Intermediate Hamiltonians for an ion with a frozen exponential core

In the continuum in three dimensions, H = −½∇² + V(r) in atomic units, with V(r) = −6/r − 2(1/r + 1)e^(−2r). Bound the lowest level E with ℓ = 1, by splitting off a solvable Coulomb Hamiltonian H₀ and projecting the rest on N functions. Errors, in brackets, are relative to the binding energy.

Bounds are rounded outwards (lower ones down, upper ones up), and the Sturmians' κ and Z in the safe direction. Errors come from the printed numbers.

Write H = H₀ + W with W > 0. By Cauchy–Schwarz, W ≥ Σ|i⟩(B⁻¹)ᵢⱼ⟨j| for any N functions, where Bᵢⱼ = ⟨i|1/W|j⟩. Bazley takes H₀'s lowest eigenstates, so the levels are bounded below by those of an N×N matrix, but capped at the first level of H₀ that is left out. Ritz's upper bound uses ⟨i|W|j⟩ in place of B⁻¹. Integrals and eigenvalues are enclosed in interval arithmetic, and errors are measured from the middle of a validated node count's interval. The tables give that matrix's lowest eigenvalue, the cap, and the resulting bounds.

For ℓ = 1, −6.30000172 < E < −6.30000170, and the next level is between −2.41236 and −2.41235. The base potential −8/r leaves W = 2/r + (−2/r − 2)e^(−2r). H₀'s levels begin −8, −32/9 and −2, and its first two reduced radial functions are r²e^(−4r) and (1 − 4r/3)r²e^(−8r/3). In the first, ⟨1/W⟩ ≈ 0.593318, whose inverse 1.68544 replaces ⟨W⟩ = 1.70624. For N = 2, with normalized functions, B ≈ [[0.593318, −0.0613261], [−0.0613261, 0.903005]] and B⁻¹ ≈ [[1.69735, 0.115273], [0.115273, 1.11524]].
N | matrix's lowest | cap | lower | Ritz | lower, next level
1 | −6.3146 | −32/9 | −6.315 (0.24%) | −6.2937 (0.10%) | −3.56 (48%)
2 | −6.30609 | −2 | −6.3061 (0.097%) | −6.2986 (0.022%) | −2.437 (1.0%)
3 | −6.30441 | −1.28 | −6.3045 (0.071%) | −6.29918 (0.013%) | −2.425 (0.52%)
4 | −6.30377 | −8/9 | −6.3038 (0.060%) | −6.29937 (0.010%) | −2.4215 (0.38%)
6 | −6.30327 | −0.5 | −6.3033 (0.052%) | −6.29950 (0.0080%) | −2.4194 (0.29%)

Bound Coulomb states are not complete, but the Sturmians Sₙ, which are r² e^(−κr) times Laguerre polynomials orthonormal in the weight 1/r, are. With a base −Z/r, they make H₀ + ½κ² diagonal, with entries κ(n + 2) − Z for n = 0, 1, …. Projecting W on Sₙ/r then proves E ≥ −½κ² if that diagonal plus B⁻¹ is positive, and no omitted entry is negative. Any Z ≥ 8 keeps W positive, and Z is taken about as large as the omitted entries allow. The Ritz column uses its own κ, at which −½κ² is its result. For N = 1, κ = 3.5509 and Z = 10.6 give the entries −3.4982 and 0.0527, and B⁻¹ ≈ 3.498229 lifts the first to 0.000029. For N = 2, κ = 3.549681 and Z = 14.1 give the entries −7.000638, −3.450957 and 0.098724. Then B ≈ [[0.142535744, 0.00682696475], [0.00682696475, 0.138623826]], and the sum [[0.03173411, −0.3463312], [−0.3463312, 3.779866]] has determinant 5.4×10⁻⁶.
N | κ | Z | lower | Sturmian Ritz | time
1 | 3.5509 | 10.6 | −6.3045 (0.071%) | −6.233 (1.1%) | 50 ms
2 | 3.549681 | 14.1 | −6.30012 (0.0019%) | −6.2966 (0.054%) | 0.1 s
3 | 3.54964879 | 17.7 | −6.3000033 (0.000025%) | −6.29986 (0.0022%) | 0.2 s
From below, two Sturmians beat the best result with six bound states.